An exciton in a polarizable monolayer

The Rytova–Keldysh attraction with screening length r₀ = 5 is v = ∫₀^∞ e^(−t) dt/√(r² + 25t²). In excitonic units the relative motion in the continuum plane has H = −½∇² + V, with V = −v. Enclose E, the second level with angular momentum m = 0.

Bounds are rounded outwards (lower ones down, upper ones up), and coefficients so as to lower each tangent and raise the parabola. Gaps and percentages come from the printed numbers.

Near 0, v ≈ 0.2 ln(5.615/r) + 0.04r, and far out v ≈ 1/r − 25/r³. Since V ≥ −1/r, the Coulomb level with one node, n = 3/2, gives E ≥ −1²/(2·1.5²) = −2/9. V is convex in 1/r, so it lies above its tangent at r = 4.5, −0.0497 − 0.5081/r. Hence E ≥ −0.0497 − 0.5081²/(2·1.5²) ≥ −0.1071. V is concave in r², so it lies below the parabola −0.108 + 0.0002263r² that touches at r = 12. Its frequency is ω = √0.0004526, so E ≤ −0.108 + 3ω ≤ −0.0441.

Some values, each from the unrounded v:
r | r·v | V | tangent | parabola
0.3 | 0.179 | −0.597 | −1.74 | −0.108
0.9 | 0.358 | −0.397 | −0.614 | −0.108
2 | 0.538 | −0.269 | −0.304 | −0.107
4 | 0.705 | −0.176 | −0.177 | −0.104
7 | 0.822 | −0.117 | −0.122 | −0.0969
9 | 0.865 | −0.0961 | −0.106 | −0.0897
10 | 0.881 | −0.0881 | −0.101 | −0.0854
20 | 0.955 | −0.0477 | −0.0751 | −0.0175
40 | 0.986 | −0.0247 | −0.0624 | 0.254

Temple's E ≥ ⟨H⟩ − variance/(ρ − ⟨H⟩) needs a floor ρ under all but two levels of m = 0. The tangent at r = 9, with n = 5/2, gives −0.0175 − 0.7082²/(2·2.5²) ≥ −0.0577. That is used as ρ.

Lehmann's and Ritz's bounds from (1 + αr)exp(−αr), with a geometric sequence of α chosen afresh in each row. The moments (uncertified) are Ritz's, and the variance is that of the mixture with the highest Temple bound. Gaps are relative to the binding at the best upper bound.
functions | first α | ratio | ⟨r⟩ | ⟨v⟩ | variance | lower | upper | gap/binding | seconds, given the α
2 | 0.33 | 1.3 | 8.87 | 0.119 | 6.0e-5 | −0.0796 | −0.0763 | 0.043 | 0.05
3 | 0.28 | 1.5 | 9.21 | 0.117 | 5.4e-5 | −0.0790 | −0.0760 | 0.039 | 0.03
4 | 0.3 | 1.5 | 8.98 | 0.118 | 3.1e-5 | −0.0778 | −0.0762 | 0.021 | 0.04
6 | 0.3 | 1.5 | 8.88 | 0.119 | 9.1e-6 | −0.07673 | −0.07630 | 0.0056 | 0.05
9 | 0.2 | 1.5 | 8.80 | 0.119 | 1.3e-6 | −0.076406 | −0.076336 | 9.2e-4 | 0.05
13 | 0.09 | 1.5 | 8.80 | 0.119 | 2.0e-7 | −0.076350 | −0.076339 | 1.4e-4 | 0.09
18 | 0.06 | 1.5 | 8.80 | 0.119 | 1.3e-8 | −0.07634003 | −0.07633935 | 8.9e-6 | 0.1

So −0.07634003 ≤ E ≤ −0.07633935. Half of the variance comes from r < 0.12 with two functions, and from r < 0.061 with 18. Relative to the binding energy, the earlier lower bounds fall short of the best upper one by 191% (Coulomb) and 40% (tangent). With reduced mass 0.2 and mean permittivity 2, the units are 0.529 nm and 1360 meV, and the binding is about 104 meV.

Varying r₀:
r₀ | tangent | parabola | lower | upper
1.75 | −0.1615 | −0.0525 | −0.113527 | −0.113504
3.5 | −0.1255 | −0.0477 | −0.088630 | −0.088614
5 | −0.1071 | −0.0441 | −0.076341 | −0.076339
7 | −0.0908 | −0.0402 | −0.065454 | −0.065449
14 | −0.0619 | −0.0312 | −0.045880 | −0.045877